A ring of 13 squares around 1/10 of a flux quantum

· A B · ·
C D E F ·
G ○ ○ H I
J K L M ·

A flux f = 1/10 threads the hole ○, and the lettered unit squares are field-free, with Neumann walls. Bound the lowest eigenvalue λ₁ of the continuum magnetic Laplacian.

Bounds, including those on the difference between two levels, are rounded outwards (lower ones down, upper ones up). Gaps and that difference come from the printed bounds.

For an upper bound, let ψ have constant modulus, and let its phase change only across the strips from the hole to the outside: G, K and L of length 1; AD, BE and HI of length 2. They add like resistors, to Σ1/length = 9/2, so λ₁ ≤ (π/5)²/(13×9/2) ≤ 0.00675.

From below, split ψ into its means on the squares and a remainder, which costs at least π². That gives 1/λ₁ ≤ 1/a + 1/π², where a is the lowest level of the squares' graph Laplacian, with the phase π/5 on JK. Less 0.0031, that matrix has these Gaussian pivots:

square | neighbours | diagonal | pivot
A | B D | 1.9969 | 1.997
B | A E | 1.9969 | 1.496
C | D G | 1.9969 | 1.997
D | A C E | 2.9969 | 1.828
E | B D F | 2.9969 | 1.354
F | E H | 1.9969 | 1.258
G | C J | 1.9969 | 1.202
H | F I M | 2.9969 | 2.164
I | H | 0.9969 | 0.535
J | G K | 1.9969 | 1.138
K | J L | 1.9969 | 1.118
L | K M | 1.9969 | 1.102
M | H L | 1.9969 | 0.00012

All 13 are positive, so a > 0.0031 and λ₁ ≥ 0.00309. On Crouzeix–Raviart triangles of diameter h:

h | edges | Liu's bound | linear Ritz | gap/Ritz | time
1 | 90 | 0.00349 | 0.00454 | 23% | 10 ms
1/2 | 336 | 0.00375 | 0.00418 | 10% | 20 ms
1/4 | 1296 | 0.00387 | 0.00404 | 4.2% | 40 ms
1/8 | 5088 | 0.003919 | 0.003987 | 1.7% | 0.1 s

Given Liu's bound on a higher level, Lehmann–Goerisch with quartic elements encloses two.

f | graph bound | given | λ₁ | λ₂ | strips' bound
1/10 | 0.00309 | λ₃ ≥ 0.443 | 0.003952 to 0.003953 | 0.3125 to 0.3127 | 2π²/2925 ≤ 0.00675
1/5 | 0.0122 | λ₃ ≥ 0.509 | 0.01571 to 0.01572 | 0.2526 to 0.2527 | 8π²/2925 ≤ 0.0270
3/10 | 0.0273 | λ₃ ≥ 0.572 | 0.03491 to 0.03492 | 0.1979 to 0.1980 | 2π²/325 ≤ 0.0608
2/5 | 0.0470 | λ₃ ≥ 0.62 | 0.06004 to 0.06005 | 0.1512 to 0.1513 | 32π²/2925 ≤ 0.108
9/20 | 0.0571 | λ₃ ≥ 0.634 | 0.07255 to 0.07256 | 0.1332 to 0.1333 | 9π²/650 ≤ 0.137
1/2 | 0.0625 | λ₃ ≥ 0.639 | 0.07887 to 0.07889 | 0.1251 to 0.1252 | 2π²/117 ≤ 0.169

At f = 1/2 they avoid crossing by 0.0462 to 0.0464, and the lower quartic state has these probabilities, in percent and uncertified:

   · 12.8 13.5    ·    ·
 7.8 11.0 12.5 11.7    ·
 3.8    ○    ○  8.8  9.8
 1.0  0.1  1.9  5.3    ·